The spinless Salpeter equation for a particle of mass 1 in a potential that changes its power

In the continuum in three dimensions (ħ = c = 1), H = √(p² + 1) + V(r), with V = 30r³/(1 + r). Bound the lowest level E for ℓ = 0, 1 and 3. Gaps are relative to the kinetic energy, without the rest mass.

Bounds are rounded outwards (lower ones down, upper ones up). Gaps and other percentages come from the printed numbers.

Two local substitutes for the root give lower bounds. One is Herbst's inequality, which in the sector ℓ is |p| ≥ C/r with C = 2Γ(ℓ/2 + 1)²/Γ(ℓ/2 + ½)². It's applied after √(p² + 1) ≥ s|p| + √(1 − s²) for any s in [0, 1]. The other uses that the square root is operator monotone: for any φ(r), 1 + p² ≥ M = 1 + φ′ + (2ℓ + 2)φ/r − φ², so H ≥ V + √M if M ≥ 0. From above, the root lies below each tangent (1 + p² + μ²)/(2μ), which gives a Schrödinger operator, and Ritz's method can take it exactly in momentum space. All bounds are proved in interval arithmetic. Brackets show the gap to the best bound on the other side.

For ℓ = 0, where the kinetic energy is about 2.83 (uncertified):
- With C = 2/π and s = 0.91, V + 0.91C/r ≥ 2.551, with its minimum at r ≈ 0.31, and the mass adds about 0.415, so E ≥ 2.96 (77%).
- φ = 2.3r/(0.25 + r²) gives M = 1 + 6.9/(0.25 + r²) − 9.89r²/(0.25 + r²)² and E ≥ 4.23 (32%), tightest at r ≈ 0.36.
- φ = 2.57r/(0.25 + r²) − 0.17r/(0.04 + r²) gives M = 1 − 0.51/(0.04 + r²) + 7.71/(0.25 + r²) + 0.3111r²/(0.04 + r²)² + 0.8738r²/((0.04 + r²)(0.25 + r²)) − 11.7449r²/(0.25 + r²)² and E ≥ 4.32 (29%), tightest at r ≈ 0.35.
- The best φ solves a Klein–Gordon problem: a validated node count shows 1 + p² ≥ max(4.68 − V, 0)², so E ≥ 4.68 (16%).
- The nonrelativistic tangent μ = 1 adds 1 to the level of p²/2 + V, at most 7.236, so E ≤ 8.24 (126%).
- The tangent μ = 4 adds 2.125 to the level of p²/8 + V, at most 3.289, so E ≤ 5.42 (26%).
- The radial function e^(−4.6r) has ⟨V⟩ ≈ 1.434 and ⟨p²⟩ = 21.16, so Jensen's inequality would put its kinetic term below 4.708. Its momentum density, ∝ p²/(p² + 21.16)⁴, gives about 4.074, so E ≤ 5.51 (29%).
- Polynomials of 4, 6 and 8 terms times e^(−10r) give E ≤ 5.1493, 5.1446 and 5.1439 (3.1 s).
So 4.68 ≤ E ≤ 5.1439, a gap of 16%. The last Ritz step gained 0.15% of that.

For ℓ = 1, where the kinetic energy is about 4.44 (uncertified):
- With C = π/2 and s = 0.97, V + 0.97C/r ≥ 5.18, with its minimum at r ≈ 0.40, and the mass adds about 0.243, so E ≥ 5.42 (45%).
- φ = 23r e^(−2r) gives M = 1 + 115e^(−2r) − 46r e^(−2r) − 529r²e^(−4r) and E ≥ 6.53 (20%), tightest at r ≈ 0.45.
- φ = 27.9r e^(−2r) − 0.69r/(0.04 + r²) gives M = 1 − 3.45/(0.04 + r²) + 0.9039r²/(0.04 + r²)² + 139.5e^(−2r) − 55.8r e^(−2r) + 38.502r²e^(−2r)/(0.04 + r²) − 778.41r²e^(−4r) and E ≥ 6.71 (16%), tightest at r ≈ 0.062 and 0.43.
- The best φ gives E ≥ 7.13 (6.4%).
- The nonrelativistic tangent μ = 1 adds 1 to the level of p²/2 + V, at most 12.681, so E ≤ 13.69 (148%).
- The tangent μ = 5.6 adds about 2.889 to the level of p²/11.2 + V, at most 4.780, so E ≤ 7.67 (12%).
- The radial function r e^(−6.2r) has ⟨V⟩ ≈ 2.046 and ⟨p²⟩ = 38.44, so Jensen's inequality would put its kinetic term below 6.281. Its momentum density, ∝ p⁴/(p² + 38.44)⁶, gives about 5.721, so E ≤ 7.77 (14%).
- Polynomials of 4, 6 and 8 terms times r e^(−12r) give E ≤ 7.4206, 7.4157 and 7.4148 (3.3 s).
So 7.13 ≤ E ≤ 7.4148, a gap of 6.4%. The last Ritz step gained 0.32% of that.

For ℓ = 3, where the kinetic energy is about 7.26 (uncertified):
- With C = 9π/8 and s = 0.99, V + 0.99C/r ≥ 9.495, with its minimum at r ≈ 0.51, and the mass adds about 0.141, so E ≥ 9.63 (24%).
- φ = 40r e^(−2r) gives M = 1 + 360e^(−2r) − 80r e^(−2r) − 1600r²e^(−4r) and E ≥ 10.46 (12%), tightest at r ≈ 0.54.
- φ = 48r e^(−2r) − 35r e^(−5r) gives M = 1 + 432e^(−2r) − 96r e^(−2r) − 2304r²e^(−4r) − 315e^(−5r) + 175r e^(−5r) + 3360r²e^(−7r) − 1225r²e^(−10r) and E ≥ 10.71 (8.9%), tightest at r ≈ 0.56.
- The best φ gives E ≥ 11.24 (1.6%).
- The nonrelativistic tangent μ = 1 adds 1 to the level of p²/2 + V, at most 24.244, so E ≤ 25.25 (193%).
- The tangent μ = 8.4 adds about 4.260 to the level of p²/16.8 + V, at most 7.320, so E ≤ 11.58 (4.7%).
- The radial function r³ e^(−8.9r) has ⟨V⟩ ≈ 3.187 and ⟨p²⟩ = 79.21, so Jensen's inequality would put its kinetic term below 8.957. Its momentum density, ∝ p⁸/(p² + 79.21)¹⁰, gives about 8.486, so E ≤ 11.68 (6.1%).
- Polynomials of 4, 6 and 8 terms times r³ e^(−20r) give E ≤ 11.6791, 11.3564 and 11.3544 (3.6 s).
So 11.24 ≤ E ≤ 11.3544, a gap of 1.6%. The last Ritz step gained 1.7% of that.

The step from ℓ = 0 to ℓ = 1 is therefore between 1.98 and 2.74.